Barta bounds for the 4fδ level of FN¹⁵⁺ at R = 2.5

An electron in ℝ³ has H = −½Δ − 9/r_A − 7/r_B in atomic units, with A and B fixed 2.5 apart. With ξ = (r_A+r_B)/2.5 and η = (r_B−r_A)/2.5, 4fδ is ρ²e^(2iφ)f(ξ)g(η), in cylindrical ρ and φ, where f has no node and g has one node. We enclose its energy E without any integral.

Bounds are rounded outwards (lower ones down, upper ones up). Gaps come from the printed bounds.

For E = −(8/25)p², 2r_Ar_B(H−E) acts on fg as the sum of
X = −(ξ²−1)∂² − 6ξ∂ + p²(ξ²−1) − 40ξ and Y = −(1−η²)∂² + 6η∂ + p²(1−η²) − 5η.
X's lowest eigenvalue α and Y's second β grow with p and cancel at 4fδ, so α + β ≥ 0 at some p proves E ≥ −(8/25)p². Barta's inequality, applied between the nodes, keeps them within the ranges of Xf/f and Yg/g for trial functions with the right numbers of nodes. These ratios have poles unless Xf and Yg vanish at the nodes.

From below, take p = 4.43, t = (ξ−1)/(ξ+1) in [0,1), and f = (ξ+1)^(1.52) e^(−4.43ξ)h(t). Then Xf/f has the term (8.86×4.52 − 40)ξ ≥ 0.0472, and the rest is −18.0272 − 5.3504t − [t(1−t)²h″ + (3 − 16.68t − 4.04t²)h′]/h. Put h = exp(∫v dt) with v = 0.3. That makes the rest
−18.9272 − 0.4364t + 1.392t² − 0.09t³,
whose turning and end values are −18.9272 at t = 0, −18.9618 at 0.16 and −18.0616 at 1. Adding the ξ term's 0.0472, α ≥ −18.915.
Put g = (η−0.4)exp(∫v dη) with v = ℓ + (η−0.4)(2.2 − 0.3η), where ℓ ≈ 1.4286 has the least degree that makes Yg vanish at 0.4. Then Yg/g = 19.6249 − 5η − 19.6249η² − (1−η²)(2.6209 + 1.9454η + 5.0533η² − 1.392η³ + 0.09η⁴) + 6η(0.5486 + 2.32η − 0.3η²) − (−2.7429 − 3.4571η − 4.4η² + 0.6η³), the last bracket coming from differentiating the factor (η−0.4). That is
19.7468 − 0.1968η − 3.7372η² + 0.9374η³ + 4.9633η⁴ − 1.392η⁵ + 0.09η⁶,
whose turning and end values are 21.7143 at η = −1, 19.0726 at −0.60, 19.7494 at −0.03, 19.0226 at 0.62 and 20.4114 at 1. So β ≥ 19.022, α + β ≥ 0.107, and E ≥ −(8/25)(4.43)² ≥ −6.280. Here and below, coefficients are shown rounded, but each step and value uses the exact ones.

From above, take p = 4.34, and f = (ξ+1)^(1.6) e^(−4.34ξ)h(t). Then Xf/f has the term (8.68×4.6 − 40)ξ ≤ −0.072, and the rest is −18.688 − 5.76t − [t(1−t)²h″ + (3 − 16.16t − 4.2t²)h′]/h. Put h = exp(∫v dt) with v = 0.29. That makes the rest
−19.558 − 1.158t + 1.386t² − 0.084t³,
whose turning and end values are −19.558 at t = 0, −19.806 at 0.43 and −19.414 at 1. Adding the ξ term's −0.072, α ≤ −19.48.
Put g = (η−0.33)exp(∫v dη) with v = ℓ + (η−0.33)(2.13 + 0.06η), where ℓ ≈ 1.111 has the least degree that makes Yg vanish at 0.33. Then Yg/g = 18.836 − 5η − 18.836η² − (1−η²)(2.277 + 1.842η + 4.502η² + 0.253η³ + 0.004η⁴) + 6η(0.408 + 2.110η + 0.06η²) − (−2.473 − 2.102η − 4.26η² − 0.12η³)
= 19.032 − 2.292η − 4.140η² + 2.069η³ + 4.498η⁴ + 0.253η⁵ + 0.004η⁶,
whose turning and end values are 19.364 at η = −1, 18.911 at −0.77, 19.332 at −0.26, 17.194 at 0.64 and 19.425 at 1. So β ≤ 19.43, α + β ≤ −0.05, and E ≤ −(8/25)(4.34)² ≤ −6.02.

At p = 4.43, α's floor −18.915 becomes −23.34 without the coefficient 0.3. At p = 4.43, β's floor 19.022 becomes 18.14 with the node 0.4 at 0.35, 18.72 with the node 0.4 at 0.45, 3.23 without the coefficient 2.2 and 18.68 without the coefficient −0.3. Without (ξ+1)^(1.52), Xf/f would fall like −13.42ξ and give no bound.

Tuning p, the nodes and the polynomials in the two exponents, of the listed degrees in t and η, gives these bounds on E. It starts from a fit to the finite-difference results below. The slack is how far the floors lie under α and β at the true p.
degrees | lower | upper | gap/(−E) | slack under α, β | time
0, 1 | −11.4 | −5.1 | 102% | 5, 13 | 90 ms
0, 2 | −6.94 | −5.92 | 16% | 5, 0.4 | 0.1 s
1, 3 | −6.26 | −6.07 | 3.1% | 0.009, 0.3 | 0.2 s
1, 4 | −6.206 | −6.158 | 0.78% | 0.009, 0.07 | 0.2 s
2, 5 | −6.202 | −6.187 | 0.24% | 0.001, 0.06 | 0.2 s
3, 7 | −6.1916 | −6.1902 | 0.023% | 7×10⁻⁶, 0.003 | 0.2 s
4, 9 | −6.19106 | −6.19092 | 0.0023% | 1×10⁻⁶, 0.0005 | 0.3 s

Finite differences, uncertified, give E ≈ −6.19097 and α = −β ≈ −19.21, with g vanishing at η ≈ 0.401.